Blume–Emery–Griffiths model on the NbO net, with J₁, J₂, J₃, K₁ and D

The infinite NbO net consists of the integer points (x, y, z) with one or two odd coordinates, with metric R² = x² + y² + z². Each site has a spin S = 0 or ±1, and H = Σ J SᵢSⱼ + Σ K Sᵢ²Sⱼ² + Σ D Sᵢ², counting each pair once, with couplings labelled by symmetry class.

class | R² | example | pairs per site
1 | 1 | (1,0,0) to (1,1,0) | 2
2 | 2 | (1,0,0) to (0,1,0) | 4
3 | 3 | (1,1,0) to (0,0,1) | 4

Bound the ground-state energy per site, E₀, for (J₁, J₂, J₃, K₁, D) = (−4, 1, 2, 2, 1), (12, 5, 2, 10, 8), (4, 2, 1, 4, −2) and (3, 1, 1, −2, −1).

With spatial averages Q = ⟨S²⟩, C = ⟨SᵢSⱼ⟩ and X = ⟨Sᵢ²Sⱼ²⟩, the energy per site is E = 2J₁C₁ + 4J₂C₂ + 4J₃C₃ + 2K₁X₁ + DQ. An inequality that holds in every state of a small cluster can be averaged over all the cluster's symmetry images. That makes it a linear constraint on these moments in any configuration, periodic or not. Below, a, b, c, … are the values on a cluster's sites, in order, and brackets give the classes of their pairs. Each step adds a constraint that the last optimum violates, and minimizes E again. The steps were picked from a wider search, with the final certificate known.

For (−4, 1, 2, 2, 1), E = Q − 8C₁ + 4C₂ + 8C₃ + 4X₁. Term by term, E ≥ −20 at the moments (Q, C₁, C₂, C₃, X₁) = (0, 1, −1, −1, 0).
On the pair a (1,0,0), b (1,1,0) [in class 1], the integer N = a−b has ⟨N⟩ = 0 and ⟨N²⟩ = 2Q − 2C₁, so N(N−1) ≥ 0 gives L₁ = Q − C₁ ≥ 0. It was −1 at the last optimum; now linear programming gives E ≥ −19 at (1, 1, −1, −1, 0).
On the sites of L₁, −ab + a²b² ≥ 0 in all 3² states, so L₂ = −C₁ + X₁ ≥ 0. It was −1; now E ≥ −15 at (1, 1, −1, −1, 1).
On the right triangle a (1,0,0), b (0,1,0), c (1,1,0) [ac, bc in class 1; ab in 2], (2c−a−b)(2c−a−b−1) ≥ 0 gives L₃ = 3Q − 4C₁ + C₂ ≥ 0. It was −2; now E ≥ −13 at (1, 1/2, −1, −1, 1/2).
On the sites of L₁, −a² − b² + a²b² ≥ −1 in all 3² states, so L₄ = 1 − 2Q + X₁ ≥ 0. It was −1/2; now E ≥ −61/5 at (3/5, 1/5, −1, −1, 1/5).
On (1,1,0), (0,0,1) [in class 3], a² + b² + 2ab ≥ 0 in all 3² states, so L₅ = Q + C₃ ≥ 0. It was −2/5; now E ≥ −11 at (1, 1/2, −1, −1, 1).
On the sites of L₃, a² + b² + 2c² + 2ab − 2ac − 2bc − a²c² − b²c² ≥ 0 in all 3³ states, so L₆ = 2Q − 2C₁ + C₂ − X₁ ≥ 0. It was −1; now E ≥ −15/2 at (1/2, 0, −1, −1/2, 0).
On (1,0,0), (0,1,0) [in class 2], a² + b² + 2ab ≥ 0 in all 3² states, so L₇ = Q + C₂ ≥ 0. It was −1/2; now E ≥ −37/5 at (3/5, 1/5, −3/5, −3/5, 1/5).
On (1,0,0), (0,1,0), (0,0,1) [all pairs in class 2], a² + b² + c² + 2ab + 2ac + 2bc ≥ 0 in all 3³ states, so L₈ = Q + 2C₂ ≥ 0. It was −3/5; now E ≥ −22/3 at (2/3, 1/3, −1/3, −2/3, 1/3).
The certificate is E + 22/3 = (4/9)L₂ + (22/3)L₄ + 8L₅ + (34/9)L₆ + (1/9)L₈, in which no term is negative. From above, a search of periodic cells suggests S = −1 at (0,0,1), (1,0,1); S = +1 at (0,1,0), (1,1,0); otherwise S = 0, with periods (2,0,0), (0,2,0), (0,0,2) (6-site cell). Per cell SᵢSⱼ sums to 4 over 12, −8 over 24 and −16 over 24 pairs, which matches the optimum, so E₀ = −22/3.
Relative to the ordering energy (a uniformly random configuration’s energy minus this one’s), 22/9 + 22/3 = 88/9, the gap went 130%, 119%, 78%, 58%, 50%, 38%, 1.7%, 0.68%, 0, and dropping one constraint reopens it to 0.97% (L₂), 38% (L₄), 27% (L₅), 27% (L₆) or 0.68% (L₈). For general couplings the multipliers are (16K₁ + 4D − 2J₁ − 8J₂ − 16J₃)/9 on L₂, (4J₂ + 8J₃ − 2J₁ − 2K₁ − 2D)/3 on L₄, 4J₃ on L₅, (4J₂ + 8J₃ − 8J₁ − 8K₁ − 2D)/9 on L₆ and (4J₁ + 16J₂ − 4J₃ + 4K₁ + D)/9 on L₈. Varying J₂ alone, the proof holds for 15/16 ≤ J₂ ≤ 3/2.

For (12, 5, 2, 10, 8), E = 8Q + 24C₁ + 20C₂ + 8C₃ + 20X₁. With L₁ to L₈, E ≥ −29 at (1/2, −1, −1/4, −1/2, 0).
On the sites of L₁, ab + a²b² ≥ 0 in all 3² states, so L₉ = C₁ + X₁ ≥ 0. It was −1; now E ≥ −14 at (1, −1, −1/2, −1, 1).
On the tetrahedron a (1,0,0), b (0,1,0), c (1,1,0), d (0,0,1), add these lines, whose means follow the arrows:
  4d² + 2(a² + b²) → 8Q
  3(ac + bc) → 6C₁
  6(ad + bd) + 4ab → 16C₂
  4cd → 4C₃
  a²c² + b²c² → 2X₁
Over 3⁴ states the least sum is 0, so L₁₀ = 4Q + 3C₁ + 8C₂ + 2C₃ + X₁ ≥ 0. It was −4; now E ≥ −4 at (1, −1, 0, −1, 1).
On the octahedron a (1,0,0), b (0,1,0), c (1,1,0), d (0,0,1), e (1,0,1), f (0,1,1), add:
  2(ac + ae + bc + bf + de + df) → 12C₁
  2(ab + ad + bd + ce + cf + ef) → 12C₂
  2(af + be + cd) → 6C₃
  a²c² + a²e² + b²c² + b²f² + d²e² + d²f² → 6X₁
Over 3⁶ states the least sum is −2, so L₁₁ = 1 + 6C₁ + 6C₂ + 3C₃ + 3X₁ ≥ 0. It was −5; now E ≥ −10/9 at (2/9, 0, −1/18, −2/9, 0).
On a (1,0,0), b (0,1,0), c (1,1,0), d (0,0,1), e (1,0,1), add:
  2(b² + d²) → 4Q
  ac + ae + bc + de → 4C₁
  4bd + 2(ab + ad) → 8C₂
  2(be + cd) → 4C₃
  a²c² + a²e² + b²c² + d²e² → 4X₁
Over 3⁵ states the least sum is 0, so L₁₂ = Q + C₁ + 2C₂ + C₃ + X₁ ≥ 0. It was −1/9; now E ≥ −2/3 at (1/6, −1/6, 0, −1/6, 1/6).
The certificate is E + 2/3 = 13L₉ + L₁₀ + (2/3)L₁₁ + 4L₁₂. Take S = −1 at (0,1,0); S = +1 at (1,0,0); otherwise S = 0, with periods (2,0,0), (0,2,0), (0,0,2) (6-site cell). Per cell SᵢSⱼ sums to 0 over 12, −4 over 24 and 0 over 24 pairs, and the moments are (1/3, 0, −1/6, 0, 0), so E₀ = −2/3.
Relative to the ordering energy, 128/9 + 2/3 = 134/9, the gap went 190%, 90%, 22%, 3.0%, 0, and dropping one constraint reopens it to 58% (L₉), 4.5% (L₁₀), 22% (L₁₁) or 3.0% (L₁₂). The simpler choice of S = 0 everywhere has moments (0, 0, 0, 0, 0), so the certificate's nonzero term is L₁₁ = 1, and it lies (2/3)·1 = 2/3 above the lower bound.

For (4, 2, 1, 4, −2), E = −2Q + 8C₁ + 8C₂ + 4C₃ + 8X₁. With L₁ to L₁₂, E ≥ −7/3 at (1/2, 0, −1/4, 1/6, 0).
The certificate is E + 7/3 = L₄ + (4/3)L₁₁ + 3X₁. Take S = −1 at (0,1,0); S = +1 at (1,0,0), (0,0,1); otherwise S = 0, with periods (2,0,0), (0,2,0), (0,0,2) (6-site cell). Per cell SᵢSⱼ sums to 0 over 12, −4 over 24 and 0 over 24 pairs, and the moments are (1/2, 0, −1/6, 0, 0), so E₀ = −7/3.
Relative to the ordering energy, 20/9 + 7/3 = 41/9, dropping one constraint reopens the gap to 22% (L₄) or 80% (L₁₁). In this structure (0,0,1) and its periodic copies can each change at no cost, and no two share a term, so the residual entropy is at least (1/6) ln 2 per site.

For (3, 1, 1, −2, −1), E = −Q + 6C₁ + 4C₂ + 4C₃ − 4X₁. With L₁ to L₁₂, E ≥ −35/3 at (1, −1, 5/6, −1, 1).
On the sites of L₃, a² + b² + 2c² + 2ab + 2ac + 2bc − a²c² − b²c² ≥ 0 in all 3³ states, so L₁₃ = 2Q + 2C₁ + C₂ − X₁ ≥ 0. It was −1/6; now E ≥ −34/3 at (1, −5/6, 2/3, −1, 1).
On (1,0,0), (1,1,0), (0,0,1) [ab in 1; ac in 2; bc in 3], b² + c² + ab + ac + 2bc ≥ 0 in all 3³ states, so L₁₄ = 2Q + C₁ + C₂ + 2C₃ ≥ 0. It was −1/6; now E ≥ −11 at (1, −1, 1, −1, 1).
The certificate is E + 11 = 2L₁₃ + 2L₁₄ + 9(1 − Q) + 2(1 − X₁). Take S = −1 where x + y + z ≡ 0 mod 2; otherwise S = +1 (6-site cell). Per cell SᵢSⱼ sums to −12 over 12, 24 over 24 and −24 over 24 pairs, which matches the optimum, so E₀ = −11.
Relative to the ordering energy, −22/9 + 11 = 77/9, the gap went 7.8%, 3.9%, 0, and dropping one constraint reopens it to 5.2% (L₁₃) or 3.9% (L₁₄). For general couplings the multipliers are 2J₁ − 4J₂ on L₁₃, 8J₂ − 2J₁ on L₁₄, 8J₂ − D on (1 − Q), 4J₁ − 16J₂ + 4J₃ on (1 + C₃) and 4J₂ − 2J₁ − 2K₁ on (1 − X₁). Varying K₁ alone, the proof holds for K₁ ≤ −1.

The searches whose results were kept took 0.2 s, with candidate clusters and inequalities already listed.